The magnetization curve of a spin-½ Heisenberg strip with three sites, one square and two pentagons per cell

Each cell n ∈ ℤ has spins aₙ, bₙ and cₙ of length ½ (ħ = 1), and

H = H₀ − h Sᶻ_total, with H₀ = Σₙ [aₙ·cₙ + aₙ·aₙ₊₁ + aₙ·bₙ₊₁ + 2 bₙ·cₙ₊₁ + cₙ·aₙ₊₂].

Bound M, the ground state's Sᶻ per cell, for h ≥ 0.

Bounds on energies, M and h are rounded outwards (lower ones down, upper ones up). Widths come from the printed bounds.

Let e(h) be the ground-state energy per cell. At h = 2.8, the translates of

K = a₃·c₃ + a₂·a₃ + a₂·b₃ + 2 b₂·c₃ + c₁·a₃ − 1.25 aᶻ₂ − 1.55 aᶻ₃ − 2 bᶻ₂ − 0.8 bᶻ₃ − 0.5 cᶻ₁ − 0.05 cᶻ₂ − 2.25 cᶻ₃

add up to H. The lowest sectors of K begin at −3.358 for total Sᶻ = −½ (35 states), −3.495 for ½ (35), −3.5451 for 3/2 (21) and −3.508 for 5/2 (7). So e(2.8) ≥ −3.546.

Below, L ≤ e comes in the same way from clusters of up to ten spins, with the best added operator that cancels between translates. These are separate certificates, which are not printed, and L(2.8) = −3.161 improves on the bound from K. A matrix-product state with ⟨H₀⟩ ≤ ε and magnetization m (both rounded safely) gives e ≤ U = ε − hm, rounded up. Reversing all spins shows that M ≥ 0 for h > 0. A ground state at h is a trial state at h′, so (h′ − h)M ≤ U(h) − L(h′), and the best h′ on each side gives the last column. A cluster certificate proves M = 1.5 for h > 4.003.

h | ε | m | U | L | proved M
0 | −2.117 | 0 | −2.117 | −2.264 | within ±0.26
0.4 | −2.0926 | 0.0885 | −2.128 | −2.28 | 0 to 0.37
0.8 | −2.0439 | 0.1666 | −2.1771 | −2.332 | 0 to 0.47
1.2 | −2.0439 | 0.1666 | −2.2438 | −2.427 | 0 to 0.58
1.6 | −1.5786 | 0.4866 | −2.3571 | −2.568 | 0.06 to 0.67
2 | −1.5571 | 0.5 | −2.5571 | −2.741 | 0.18 to 0.76
2.4 | −1.5571 | 0.5 | −2.7571 | −2.937 | 0.27 to 0.99
2.8 | −0.2702 | 1 | −3.0702 | −3.161 | 0.41 to 1.18
3.2 | 0.1606 | 1.1428 | −3.4963 | −3.542 | 0.83 to 1.26
3.6 | 0.5206 | 1.2489 | −3.9754 | −4.008 | 1.08 to 1.32
4 | 1.38245 | 1.47062 | −4.50003 | −4.50071 | 1.23 to 1.49993
4.4 | 1.5 | 1.5 | −5.1 | −5.1 | 1.5

The trial states stay at m ≈ 1/6 (1/9 of saturation) from h = 0.8 to 1.2, but with U − L up to 0.1832 there, M is held only loosely. The trial state at h = 0.8 has, averaged over n, ⟨aᶻₙ⟩ = 0.120, ⟨bᶻₙ⟩ = 0.068, ⟨cᶻₙ⟩ = −0.021, ⟨aₙ·cₙ⟩ = −0.152, ⟨aₙ·aₙ₊₁⟩ = −0.294, ⟨aₙ·bₙ₊₁⟩ = −0.112, ⟨bₙ·cₙ₊₁⟩ = −0.653 and ⟨cₙ·aₙ₊₂⟩ = −0.179.

The trial states stay at m ≈ 1/2 (1/3 of saturation) from h = 2 to 2.4, but with U − L up to 0.1839 there, M is held only loosely. The trial state at h = 2 has, averaged over n, ⟨aᶻₙ⟩ = 0.335, ⟨bᶻₙ⟩ = 0.209, ⟨cᶻₙ⟩ = −0.044, ⟨aₙ·cₙ⟩ = −0.197, ⟨aₙ·aₙ₊₁⟩ = 0.022, ⟨aₙ·bₙ₊₁⟩ = −0.003, ⟨bₙ·cₙ₊₁⟩ = −0.556 and ⟨cₙ·aₙ₊₂⟩ = −0.267.

At h = 1.2, the rows 0 and 2.8 give (−2.264 + 2.2438)/1.2 ≤ M ≤ (−2.2438 + 3.161)/1.6. That interval depends on the cluster (a run of sites in the order a₁, b₁, c₁, a₂, …) as follows.

best of up to three clusters of each length, by the sum of both L | L(0) | L(2.8) | M(1.2) | width, as a part of saturation | time
a₁…a₃ | −3.026 | −3.28 | 0 to 0.65 | 43% | 0.3 s
c₁…a₄ | −3.026 | −3.236 | 0 to 0.63 | 42% | 0.5 s
b₁…a₄ | −2.474 | −3.21 | 0 to 0.61 | 41% | 2 s
first table (up to 10 spins) | −2.264 | −3.161 | 0 to 0.58 | 39% | 11 s

The rounded table can't prove an exactly flat plateau, but it limits how wide one can be. A state of magnetization M has ⟨H₀⟩ ≥ L + hM for every row of the first table. To be a ground state it must lie at or below every trial energy, which is possible only between the fields listed here for chosen values of M.

M | ⟨H₀⟩ ≥ | lowest h | highest h
0 | −2.264 | 0 | (−2.0439 + 2.264)/0.1666 ≤ 1.33
1/6 | −2.19867 | 0 | (−1.5571 + 2.19867)/(0.5 − 1/6) ≤ 1.93
1/2 | −1.737 | (−1.737 + 2.0439)/(0.5 − 0.1666) ≥ 0.92 | (−0.2702 + 1.737)/(1 − 0.5) ≤ 2.94
1 | −0.342 | (−0.342 + 1.5571)/(1 − 0.5) ≥ 2.43 | (0.5206 + 0.342)/(1.2489 − 1) ≤ 3.47